An electron and a repulsive charge in a three-quarter disc: local-energy bounds

In effective atomic units, H = −½∇² + 1/r acts in the 2D continuum region r < 1.5, 0 < φ < 3π/2, with ψ = 0 at r = 1.5 and ψ = 0 on the flat part of the boundary. The wave function is regular at r = 0. Bound E, the lowest level with the angular factor sin(2φ/3), from both sides. Levels are counted within that sector.

Bounds, including intermediate ones, are rounded outwards (lower ones down, upper ones up). Gaps and shortfalls come from the printed numbers.

Since 1/r ≥ 2/3, and the lowest level without it is at least 2.532, E ≥ 3.198.

The angular factor is an eigenfunction of the angular Laplacian with eigenvalue −4/9. Put r = 1.5x and write the radial function as r^(2/3) f(x). On 0 < x < 1,
  Hf = [−6x f″ − 14f′ + 18f]/(27x).
The boundary condition is f(1) = 0. If f > 0 inside, E lies between the extremes of the local energy e = Hf/f (Barta). For e to stay finite, f needs f′(0) = (9/7)f(0) (the cusp) and f″(1) = −(7/3)f′(1).

For f = a₀ + a₁x + a₂x² + a₃x³ that means 9a₀ − 7a₁ = 0, a₀ + a₁ + a₂ + a₃ = 0 and 7a₁ + 20a₂ + 39a₃ = 0, so f = 133 + 171x − 561x² + 257x³ = (1 − x)(133 + 304x − 257x²). Then e = (8506 − 1542x)/(1197 + 2736x − 2313x²), which is least near x = 0.68 and greatest at x = 0, so 3.75 ≤ E ≤ 7.11.

Degree 4 allows:
  f = (1 − x)(7 + 16x − 3x² − 8x³) = 7 + 9x − 19x² − 5x³ + 8x⁴,
  f′ = 9 − 38x − 15x² + 32x³,
  f″ = −38 − 30x + 96x²,
  27x·Hf = 922x + 48x² − 1114x³ + 144x⁴,
  e = (922 + 970x − 144x²)/(189 + 432x − 81x² − 216x³).
Expand both polynomials in x^j(1 − x)^(3 − j):
j | numerator | denominator | ratio
0 | 922 | 189 | 4.88
1 | 3736 | 999 | 3.74
2 | 4562 | 1350 | 3.38
3 | 1748 | 324 | 5.40
The denominators are positive, so f has no other zero and e is a weighted mean of the ratios. Rows 2 and 3, rounded outwards, prove 3.37 ≤ E ≤ 5.40. Subdivision sharpens that to 3.82 ≤ E ≤ 5.40, with e least near x = 0.46.

Degree 8 does better:
  f = (1 − x)(63 + 144x + 11x² − 133x³ − 38x⁴ + 54x⁵ + 11x⁶ − 10x⁷) = 63 + 81x − 133x² − 144x³ + 95x⁴ + 92x⁵ − 43x⁶ − 21x⁷ + 10x⁸,
  f′ = 81 − 266x − 432x² + 380x³ + 460x⁴ − 258x⁵ − 147x⁶ + 80x⁷,
  f″ = −266 − 864x + 1140x² + 1840x³ − 1290x⁴ − 882x⁵ + 560x⁶,
  27x·Hf = 6778x + 8838x² − 14752x³ − 15770x⁴ + 13008x⁵ + 6576x⁶ − 4858x⁷ + 180x⁸,
  e = (6778 + 15616x + 864x² − 14906x³ − 1898x⁴ + 4678x⁵ − 180x⁶)/(1701 + 3888x + 297x² − 3591x³ − 1026x⁴ + 1458x⁵ + 297x⁶ − 270x⁷).
Expand both polynomials in x^j(1 − x)^(7 − j):
j | numerator | denominator | ratio
0 | 6778 | 1701 | 3.9847
1 | 63062 | 15795 | 3.9925
2 | 236898 | 59346 | 3.9918
3 | 460884 | 115749 | 3.9818
4 | 496668 | 124875 | 3.9773
5 | 294766 | 73845 | 3.9917
6 | 89320 | 22491 | 3.9714
7 | 10952 | 2754 | 3.9768
Rows 6 and 1, rounded outwards, prove 3.9713 ≤ E ≤ 3.9926. Subdivision sharpens that to 3.9759 ≤ E ≤ 3.9893, with e least near x = 0.96.

The next level in the sector is Δ ≈ 7.39 higher. Polynomials fitted to flatten e about a numerical solution's energy, checked exactly, give:
degree | lower | upper | gap/Δ | seconds
5 | 3.87 | 4.11 | 0.032 | 0.007
7 | 3.9800 | 3.9864 | 8.7e-4 | 0.01
9 | 3.983056 | 3.983155 | 1.3e-5 | 0.01
11 | 3.9831052 | 3.9831063 | 1.5e-7 | 0.02

At E ≈ 3.9831 the eigenfunction's series begins 1 + 1.29x − 2.11x² − 2.26x³ + 1.46x⁴ + 1.42x⁵, and f/63 begins 1 + 1.29x − 2.11x² − 2.29x³ + 1.51x⁴ + 1.46x⁵. The printed f of degree 8 has ⟨r⟩ ≈ 0.8240, against 0.8242 for the eigenfunction (both uncertified). Its bounds are 0.0018 Δ apart, while its mean energy is only 1.1e-7 Δ above E (from unrounded values). The comparison bound falls short of the best upper bound by 0.11 Δ (potential's minimum).

Local-energy bounds on the same level with ∂ψ/∂r = −σψ at r = 1.5:
σ | lower | upper
0 | 1.4102 | 1.4103
0.7 | 1.9788 | 1.9789
7 | 3.4259 | 3.4260
∞ (ψ = 0) | 3.9831 | 3.9832